Two protons and two neutrons in the 0d5/2 shell with a Gaussian force: bounds on the lowest I = 4, T = 0 level

Two protons and two neutrons occupy one j = 5/2 orbit, a finite basis of 12 states, as in the simplest model of ²⁰Ne on a ¹⁶O core. In MeV,
H = −2 n₀ − 1.59 n₁ − 1.15 n₂ − 0.95 n₃ − 0.79 n₄ − 1.41 n₅,
where n_J counts the pairs of angular momentum J = 0, …, 5 (isospin 1 for even J, 0 for odd). The pair energies come, scaled and rounded, from an attraction ∝ exp(−r²/μ²) that is the same in all partial waves, with μ = 1 in units of the oscillator length. Bound E, the lowest of the three levels with total spin I = 4 and isospin T = 0.

Bounds are rounded outwards (lower ones down, upper ones up), and the certificate's collected terms down. Gaps and percentages come from the printed numbers.

⟨H⟩ depends only on the mean n_J ≥ 0, so minimizing it under any conditions that every state obeys bounds E from below. There are 4·3/2 = 6 pairs, so E ≥ 6·(−2) = −12. Written as a sum over pairs, T² fixes Y = n₀ + n₂ + n₄ at T(T + 1)/2 + 3·4·2/8 = 3. Likewise I² fixes X = 2 n₁ + 6 n₂ + 12 n₃ + 20 n₄ + 30 n₅ at I(I + 1) + 4·2·j(j + 1) = 20 + 70 = 90. These sum rules give −10.23, at n₀ = 3 and n₅ = 3.

The square of the rank-k multipole operator (k = 2, …, 5) can't be negative. Recoupled into pairs, it is G_k = 4 + 2 Σ R_k(J) n_J ≥ 0, with R_k(J) = −6(−1)^J{5/2 5/2 J; 5/2 5/2 k} (a 6j symbol). The isovector one (k ≥ 1) is G′_k = 12 + 2 (Σ_(J even) − 3 Σ_(J odd)) R_k(J) n_J ≥ 0. The SO(5) quasi-spin Casimir gives n₀ = [(4 − v)(14 − v)/4 + t(t + 1)]/6 at seniority v and reduced isospin t. State counting allows (v, t) = (2, 1) and (4, 0), with n₀ = 4/3 and 0, so n₀ ≤ 4/3.

Of these 10 inequalities the minimum violates four. Each step imposes the violated one that raises the bound most.
1. Imposing n₀ ≤ 4/3 gives E ≥ −8.88, at n₀ = 4/3, n₁ = 5/14, n₂ = 5/3 and n₅ = 37/14. In its place, G′₁ (which was −6.9) would give −9.42, G₅ (which was −2.0) would give −9.51 and G₃ (which was −1.3) would give −9.84.
2. G′₁ = 12 − (70 n₀ − 186 n₁ + 46 n₂ − 66 n₃ − 10 n₄ + 150 n₅)/35 is −16/7 there. Imposing G′₁ ≥ 0 gives E ≥ −8.79, at n₀ = 4/3, n₁ = 15/28, n₂ = 55/42, n₄ = 5/14 and n₅ = 69/28.
Now all 10 hold. For a certificate, subtract the conditions with rounded multipliers, collect terms, and give all 6 pairs the lowest coefficient:
H ≥ H − 0.696 (4/3 − n₀) − 0.0422 G′₁ − 0.636 (Y − 3) − 0.0209 (X − 90)
≥ 2.354 − 1.856 n₀ − 1.857 n₁ − 1.856 n₂ − 1.281 n₃ − 1.857 n₄ − 1.857 n₅
≥ 2.354 − 6·1.857 ≥ −8.79.
Leaving out one group at a time, the linear program falls to −9.24 without seniority and to −8.88 without the G′_k, and can spare the even-rank G_k or the odd-rank G_k.

Trial states in this sector bound E from above. One of greatest G₂, with n_J ≈ 0.87, 0.57, 1.23, 0.53, 0.90, 1.90, gives E ≤ −7.95. The best I = 4, T = 0 vector in 14 determinants (5 ms), with n_J ≈ 1.07, 0.56, 0.81, 0.65, 1.12, 1.79, gives E ≤ −7.98. The best vector's excess of 0.81 MeV over −8.79 comes from the certificate's terms (multiplier times value in the unrounded state), led by 0.576·0.648 for n₃ (46%), 0.0422·5.62 for G′₁ (29%) and 0.696·0.264 for (4/3 − n₀) (23%). The other 2% is rounding and smaller terms.

For O of the form a†a†a† (T1) or a†a†a (T2), the three-body terms of O†O + OO† ≥ 0 cancel, which leaves 25 matrix conditions on the n_J, of size ≤ 6. Step 2 violates four, above all T2 at rank 3/2 and isospin 3/2. That one implies 18 n₀ + 171 n₁ + 27 n₂ + 126 n₃ + 77 n₄ − 111 n₅ ≥ 0, where step 2 has −95, and this cut alone gives −8.65. With all 25, a minimum (uncertified) has n_J ≈ 1.33, 0.72, 0.81, 0.10, 0.86, 2.18.
conditions | E ≥ | gap | time
sum rules | −10.23 | 194% | <1 ms
linear program | −8.79 | 70% | <1 ms
+ T1 | −8.79 | 70% | 10 ms
+ T2 | −8.59 | 53% | 30 ms
Gaps to the upper bound are shares of the 1.16 MeV of binding below −6.82, the mean energy of all T = 0 states. So −8.59 ≤ E ≤ −7.98 MeV, with the lower bound from the T2 row, whose own certificate isn't printed.

For 4 nucleons and I = 4, each isospin has its own value of Y, and so its own two lower bounds and upper bound:
T | levels | linear program | + T1, T2 | E ≤
0 | 3 | −8.79 | −8.59 | −7.98
1 | 2 | −7.92 | −7.80 | −7.49
2 | 1 | −5.75 | −5.75 | −5.74
This proves that T = 0 lies lowest, by at least 0.18 MeV.